Quantum Max Cut on a graph with 7 vertices and 14 edges

On 7 qubits, hᵢⱼ = (1 − SWAPᵢⱼ)/2 projects on a singlet. Bound the top eigenvalue λ of Σ hᵢⱼ over the 14 edges 1–2, 1–4, 1–6, 2–3, 2–4, 2–5, 2–7, 3–4, 3–6, 4–5, 4–6, 4–7, 5–6, 6–7.

Bounds are rounded outwards (lower ones down, upper ones up). Percentages come from the printed bounds, and the share of λ that the cut achieves is rounded down.

Any state's score bounds λ from below. A maximum cut, {1,3,5,7} | {2,4,6}, misses 2–4, 4–6, and scores 12/2 as a product state. Singlets on the matching 2–7, 3–6, 4–5 leave 1/4 on the other edges, and score 3 + 11/4 = 5.75.

From above, a star of d edges has Σh ≤ (d+1)/2, so the positive parts of 2⟨h⟩ − 1 form a fractional matching. Its dual, yᵢ + yⱼ ≥ 1 with y = 1 on {2,4,6} (0 elsewhere), gives λ ≤ (14 + 3)/2 = 8.5.

Squares of Hermitian operators are nonnegative, and expand by h² = h and {hᵢⱼ, hᵢₖ} = (hᵢⱼ + hᵢₖ − hⱼₖ)/2. Images are under the 48 symmetries generated by (5 7), (3 5), (2 6) and (1 3).
  (5 − 2(h₁₂ + h₂₃ + h₂₄ + h₂₅ + h₂₇))² = 25 − 8(h₁₂ + h₂₃ + h₂₄ + h₂₅ + h₂₇) − 2(h₁₃ + h₁₄ + h₁₅ + h₁₇ + h₃₄ + h₃₅ + h₃₇ + h₄₅ + h₄₇ + h₅₇), weight 1, 2 images
  (5 − 2(h₁₄ + h₃₄ + h₄₅ + h₄₇) − 3(h₂₄ + h₄₆))² ≤ 25 − 4(h₁₄ + h₃₄ + h₄₅ + h₄₇) − 4.5(h₂₄ + h₄₆) − 3(h₁₂ + h₁₆ + h₂₃ + h₂₅ + h₂₇ + h₃₆ + h₅₆ + h₆₇) (non-edges dropped), weight 4
The weighted sum is ≥ 0, with constant 2×25 + 4×25 = 150. Dropping non-edges, each coefficient of −h should reach 20:
  8 edges like 1–2: 8 + 4×3 = 20
  1–4, 3–4, 4–5, 4–7: 2×2 + 4×4 = 20
  2–4, 4–6: 8 + 4×4.5 = 26
So λ ≤ 150/20 = 7.5.

An eigenstate of total spin 1/2 attains this, so λ = 7.5 exactly, and the stars are 13% off. At level k of a hierarchy, a semidefinite program finds the best sum of squares of degree-k polynomials in Paulis or swaps:
  Pauli level 1 (5 moments): λ ≤ 11.0001, 47% off
  swap level 1 (14 moments): λ ≤ 7.50001, <0.001% off

Total spin 7/2 scores 0. For each lower total spin S, the top eigenvalue, and its bound from swap level 1 with ⟨hS²⟩ = S(S+1)⟨h⟩ imposed:
  S = 5/2, irrep [6,1], dimension 7 − 1 = 6: 3.5; bound 3.501
  S = 3/2, irrep [5,2], dimension 21 − 7 = 14: 6; bound 6.001
  S = 1/2, irrep [4,3], dimension 35 − 21 = 14: 7.5; bound 7.501
Only S = 1/2 has a bound reaching λ.

By the printed squares alone, the cut achieves 6/7.5 ≥ 80.0% of λ.